Confining the equilibrium size of ¹A₁ in two electrons on three charges 2/3 (isosceles triangle with apex angle 75°)

Two electrons move in the continuum around fixed point charges: X(1) and X(3) are each a distance R from X(2), at an angle of 75°. In atomic units Ĥ = h₁ + h₂ + 1/r₁₂ + C/R, with h = −∇²/2 − (2/3)/r_X(1) − (2/3)/r_X(2) − (2/3)/r_X(3). Here C/R is the centres' exact repulsion, so C is 2·(4/9)/1 + (4/9)/1.218 ≈ 1.254. The point group is C2v, with X(1) at (0, 0.61, −0.26)R, X(2) at (0, 0, 0.53)R and X(3) at (0, −0.61, −0.26)R. E(R) is the lowest level in ¹A₁ (totally symmetric). Where is its minimum, with the shape held fixed?

Bounds are rounded outwards (lower ones down, upper ones up), C is rounded down in the bound for small R, and each chord's constant term comes from its rounded slope. Gaps and percentages come from the printed numbers, and the gaps are rounded up.

At each size, h is replaced by certified lower bounds on its levels, and 1/r₁₂ by the smaller (Q r₁₂ Q)⁻¹ on a set Q of orbital pairs. That is Bazley's lower bound on E, and it also gives a ρ below the next level. A normalized ψ of K correlated Gaussians gives the upper bound λ, with residual r = (Ĥ − λ)ψ. For a shift c that makes Ĥ + c positive, (Ĥ − E)(Ĥ − ρ)/(Ĥ + c) ≥ 0. This weighted form of Temple's inequality puts E within the gap μ(ρ + c)/(ρ − λ) of λ, for a certified μ ≥ ⟨r|(Ĥ + c)⁻¹|r⟩, rounded up far enough to cover the rounding of λ. An uncertified scan with a small basis locates the well and guides the choice of sizes. At R = 1.62, where ρ = −0.432 and c = 2.316:

K | λ | weighted gap
8 | −0.7640 | 0.00755·1.884/0.3320 ≤ 0.0429
16 | −0.76678 | 0.00152·1.884/0.33478 ≤ 0.00856
32 | −0.76727 | 0.000266·1.884/0.33527 ≤ 0.00150
64 | −0.767366 | 2.83×10⁻⁵·1.884/0.335366 ≤ 0.000159
128 | −0.7673752 | 3.65×10⁻⁶·1.884/0.3353752 ≤ 0.0000206
256 | −0.76737637 | 4.41×10⁻⁷·1.884/0.33537637 ≤ 0.00000248

The well's lowest upper bound is U = −0.76737637, at R = 1.62. Other sizes, each with its own c, can do with fewer Gaussians where they lie well above that:

R | Bazley | ρ | K | λ | weighted gap | best lower bound L | seconds
0.7 | −0.4149 | 0.127 | 8 | −0.3859 | 0.00907·3.436/0.5129 ≤ 0.0608 | −0.4149 | 5.5
1.3 | −0.7685 | −0.364 | 32 | −0.74913 | 0.000225·2.412/0.38513 ≤ 0.00141 | −0.75054 | 6.0
1.53 | −0.7832 | −0.421 | 128 | −0.7663421 | 2.97×10⁻⁶·1.95/0.3453421 ≤ 0.0000168 | −0.7663589 | 15
1.592 | −0.7833 | −0.430 | 256 | −0.76730448 | 4.31×10⁻⁷·1.893/0.33730448 ≤ 0.00000242 | −0.76730690 | 64
1.608 | −0.7843 | −0.433 | 256 | −0.76737105 | 4.81×10⁻⁷·1.898/0.33437105 ≤ 0.00000274 | −0.76737379 | 70
1.62 | −0.7841 | −0.432 | 256 | −0.76737637 | 4.41×10⁻⁷·1.884/0.33537637 ≤ 0.00000248 | −0.76737885 | 58
1.623 | −0.7840 | −0.433 | 256 | −0.76737192 | 3.71×10⁻⁷·1.885/0.33437192 ≤ 0.00000210 | −0.76737402 | 43
1.638 | −0.7837 | −0.435 | 256 | −0.76731580 | 4.16×10⁻⁷·1.87/0.33231580 ≤ 0.00000235 | −0.76731815 | 68
1.7 | −0.7824 | −0.442 | 128 | −0.7665310 | 3.50×10⁻⁶·1.831/0.3245310 ≤ 0.0000198 | −0.7665508 | 23
1.97 | −0.7690 | −0.462 | 64 | −0.755624 | 3.18×10⁻⁵·1.652/0.293624 ≤ 0.000179 | −0.755803 | 11
3.3 | −0.6646 | −0.477 | 8 | −0.6550 | 0.00865·1.234/0.1780 ≤ 0.0600 | −0.6646 | 6.0
7 | −0.5140 | −0.478 | 8 | −0.5088 | 0.00862·1.093/0.0308 ≤ 0.3059 | −0.5140 | 6.2
15 | −0.4685 | −0.466 | 8 | −0.46801 | 0.000317·1.181/0.00201 ≤ 0.18626 | −0.4685 | 6.7

Scaling lengths by R turns R²Ĥ into a kinetic energy plus R times a fixed potential, so R²E is concave and lies above its chords. Between sizes a and b, R²(E − U) is therefore at least its own chord less |U|(R − a)(b − R). Give each size with L > U the reach w = R√((L − U)/|U|), rounded down. By Cauchy–Schwarz, E stays above U between two sizes whose reaches add up to more than the step between them:

R | L − U | w | w + next w, against the step
0.7 | 0.35247637 | 0.474 | 0.666 > 0.6
1.3 | 0.01683637 | 0.192 | 0.2477 > 0.23
1.53 | 0.00101747 | 0.0557 | 0.0708 > 0.062
1.592 | 0.00006947 | 0.0151 | 0.01804 > 0.016
1.608 | 0.00000258 | 0.00294 | —
1.62 | −0.00000248 | no reach | —
1.623 | 0.00000235 | 0.00284 | 0.01704 > 0.015
1.638 | 0.00005822 | 0.0142 | 0.0699 > 0.062
1.7 | 0.00082557 | 0.0557 | 0.2967 > 0.27
1.97 | 0.01157337 | 0.241 | 1.441 > 1.33
3.3 | 0.10277637 | 1.2 | 5.22 > 3.7
7 | 0.25337637 | 4.02 | 13.38 > 8
15 | 0.29887637 | 9.36 | —

For small R, uniting the centres and dropping the electrons' repulsion (1s², charge 2) gives E ≥ −4 + 1.2539/R, which is at least 0.17 up to R = 0.3. Its reach there is 0.331, and 0.805 > 0.4 joins it to R = 0.7. For large R, the lowest level of h is above −0.3117 at R = 15 and never falls on stretching (Lieb and Simon), so from there on E ≥ −0.6234 > U. Over all R, then, E is lowest between R = 1.608 and 1.623 (±0.46%). The chords there, rounded down to R²E ≥ 2.00075748 − 2.47818922R and 2.01076819 − 2.48436867R, keep E above −0.7673871 and −0.7673789, so that minimum is in [−0.7673871, −0.76737637]. The minimum is between 0.32293192 and 0.3229427 below separated centres with one 1s electron on a charge 2/3 and one 1s electron on another charge 2/3 (−2/9 − 2/9 = −4/9), a depth known to ±0.0017%. Other ways of breaking up, or of changing shape, may lie lower. Bazley's bounds alone first exceed U at R = 0.7 and 3.3, going outwards.